Local energies for the quantum dimer model on a graph of twelve sites and 21 bonds

The bonds ⟨ij⟩ are 1–2, 1–3, 2–3, 2–4, 3–4, 3–5, 4–5, 4–6, 5–6, 5–7, 5–8, 6–8, 6–9, 7–8, 7–10, 7–11, 8–9, 8–11, 10–11, 10–12, 11–12. The states are the coverings of all sites by disjoint bonds. Each way of re-pairing two dimers has amplitude −t, and adds v to the energy of the covering that allows it. Enclose the lowest eigenvalue E₀ for
  (a) t = 2; v = 3
  (b) t = 2; v = 5

Bounds are rounded outwards (lower ones down, upper ones up). Percentages come from the rounded numbers as printed.

(a) No off-diagonal element is positive, so by Perron–Frobenius some ground state is nonnegative and has every symmetry. The amplitudes are ψ₁ on [1–2 3–4 5–6 7–10 8–9 11–12], ψ₂ on [1–2 3–4 5–6 7–11 8–9 10–12], ψ₃ on [1–2 3–4 5–7 6–9 8–11 10–12], ψ₄ on [1–2 3–4 5–8 6–9 7–10 11–12], ψ₅ on [1–2 3–4 5–8 6–9 7–11 10–12], ψ₆ on [1–2 3–5 4–6 7–10 8–9 11–12], ψ₇ on [1–2 3–5 4–6 7–11 8–9 10–12], ψ₈ on [1–3 2–4 5–6 7–10 8–9 11–12], ψ₉ on [1–3 2–4 5–6 7–11 8–9 10–12], ψ₁₀ on [1–3 2–4 5–7 6–9 8–11 10–12], ψ₁₁ on [1–3 2–4 5–8 6–9 7–10 11–12], ψ₁₂ on [1–3 2–4 5–8 6–9 7–11 10–12]. On the amplitudes, H acts as
  (Hψ)₁ = 12ψ₁ − 2ψ₂ − 2ψ₄ − 2ψ₆ − 2ψ₈
  (Hψ)₂ = −2ψ₁ + 12ψ₂ − 2ψ₅ − 2ψ₇ − 2ψ₉
  (Hψ)₃ = 6ψ₃ − 2ψ₅ − 2ψ₁₀
  (Hψ)₄ = −2ψ₁ + 9ψ₄ − 2ψ₅ − 2ψ₁₁
  (Hψ)₅ = −2ψ₂ − 2ψ₃ − 2ψ₄ + 12ψ₅ − 2ψ₁₂
  (Hψ)₆ = −2ψ₁ + 6ψ₆ − 2ψ₇
  (Hψ)₇ = −2ψ₂ − 2ψ₆ + 6ψ₇
  (Hψ)₈ = −2ψ₁ + 9ψ₈ − 2ψ₉ − 2ψ₁₁
  (Hψ)₉ = −2ψ₂ − 2ψ₈ + 9ψ₉ − 2ψ₁₂
  (Hψ)₁₀ = −2ψ₃ + 6ψ₁₀ − 2ψ₁₂
  (Hψ)₁₁ = −2ψ₄ − 2ψ₈ + 9ψ₁₁ − 2ψ₁₂
  (Hψ)₁₂ = −2ψ₅ − 2ψ₉ − 2ψ₁₀ − 2ψ₁₁ + 12ψ₁₂
The row sums are 4, 4, 2, 3, 4, 2, 2, 3, 3, 2, 3, 4, so E₀ ≥ 2 (Gershgorin).

For any positive ψ, the lowest level is a weighted average of the entry-by-entry ratios Hψ/ψ, as the overlap of ψ with that nonnegative ground state shows. So the least ratio is a lower bound (Barta), while ⟨H⟩ is an upper bound. ψ = (2, 2, 3, 2, 2, 3, 3, 2, 2, 3, 2, 2) gives Hψ = (6, 6, 8, 6, 6, 8, 8, 6, 6, 8, 6, 6), with ratios of about 3, 3, 2.67, 3, 3, 2.67, 2.67, 3, 3, 2.67, 3, 3. The least gives E₀ ≥ 8/3 ≥ 2.6666, and ⟨H⟩ = (12 + 12 + 24 + 12 + 12 + 24 + 24 + 12 + 12 + 24 + 12 + 12)/(4 + 4 + 9 + 4 + 4 + 9 + 9 + 4 + 4 + 9 + 4 + 4) = 48/17 ≤ 2.8236.

ψ = (5, 5, 8, 5, 5, 8, 8, 5, 5, 8, 5, 5) gives Hψ = (14, 14, 22, 15, 14, 22, 22, 15, 15, 22, 15, 14), with ratios 2.8, 2.8, 2.75, 3, 2.8, 2.75, 2.75, 3, 3, 2.75, 3, 2.8. The least gives E₀ ≥ 11/4 = 2.75, and ⟨H⟩ = (70 + 70 + 176 + 75 + 70 + 176 + 176 + 75 + 75 + 176 + 75 + 70)/(25 + 25 + 64 + 25 + 25 + 64 + 64 + 25 + 25 + 64 + 25 + 25) = 107/38 ≤ 2.8158.

Hence 2.75 ≤ E₀ ≤ 2.8158, a gap of 2.1% of the trial energy's depth below the best unsymmetrized configuration (at 6). Numerically (uncertified) E₀ ≈ 2.8113, so the lower bound has 93% of the slack.

(b) Now
  (Hψ)₁ = 20ψ₁ − 2ψ₂ − 2ψ₄ − 2ψ₆ − 2ψ₈
  (Hψ)₂ = −2ψ₁ + 20ψ₂ − 2ψ₅ − 2ψ₇ − 2ψ₉
  (Hψ)₃ = 10ψ₃ − 2ψ₅ − 2ψ₁₀
  (Hψ)₄ = −2ψ₁ + 15ψ₄ − 2ψ₅ − 2ψ₁₁
  (Hψ)₅ = −2ψ₂ − 2ψ₃ − 2ψ₄ + 20ψ₅ − 2ψ₁₂
  (Hψ)₆ = −2ψ₁ + 10ψ₆ − 2ψ₇
  (Hψ)₇ = −2ψ₂ − 2ψ₆ + 10ψ₇
  (Hψ)₈ = −2ψ₁ + 15ψ₈ − 2ψ₉ − 2ψ₁₁
  (Hψ)₉ = −2ψ₂ − 2ψ₈ + 15ψ₉ − 2ψ₁₂
  (Hψ)₁₀ = −2ψ₃ + 10ψ₁₀ − 2ψ₁₂
  (Hψ)₁₁ = −2ψ₄ − 2ψ₈ + 15ψ₁₁ − 2ψ₁₂
  (Hψ)₁₂ = −2ψ₅ − 2ψ₉ − 2ψ₁₀ − 2ψ₁₁ + 20ψ₁₂
The row sums are 12, 12, 6, 9, 12, 6, 6, 9, 9, 6, 9, 12, so E₀ ≥ 6.

ψ = (1, 1, 3, 1, 1, 3, 3, 1, 1, 3, 1, 1) gives Hψ = (8, 8, 22, 9, 8, 22, 22, 9, 9, 22, 9, 8), with ratios of about 8, 8, 7.33, 9, 8, 7.33, 7.33, 9, 9, 7.33, 9, 8. The least gives E₀ ≥ 22/3 ≥ 7.3333, and ⟨H⟩ = (8 + 8 + 66 + 9 + 8 + 66 + 66 + 9 + 9 + 66 + 9 + 8)/(1 + 1 + 9 + 1 + 1 + 9 + 9 + 1 + 1 + 9 + 1 + 1) = 83/11 ≤ 7.5455.

ψ = (4, 4, 14, 3, 4, 14, 14, 3, 3, 14, 3, 4) gives Hψ = (32, 30, 104, 23, 30, 104, 104, 25, 23, 104, 25, 32), with ratios of about 8, 7.5, 7.43, 7.67, 7.5, 7.43, 7.43, 8.33, 7.67, 7.43, 8.33, 8. The least gives E₀ ≥ 52/7 ≥ 7.4285, and ⟨H⟩ = (128 + 120 + 1456 + 69 + 120 + 1456 + 1456 + 75 + 69 + 1456 + 75 + 128)/(16 + 16 + 196 + 9 + 16 + 196 + 196 + 9 + 9 + 196 + 9 + 16) = 1652/221 ≤ 7.4752.

Hence 7.4285 ≤ E₀ ≤ 7.4752, a gap of 1.8% of the trial energy's depth below the best unsymmetrized configuration (at 10). Numerically E₀ ≈ 7.4681, so the lower bound has 85% of the slack.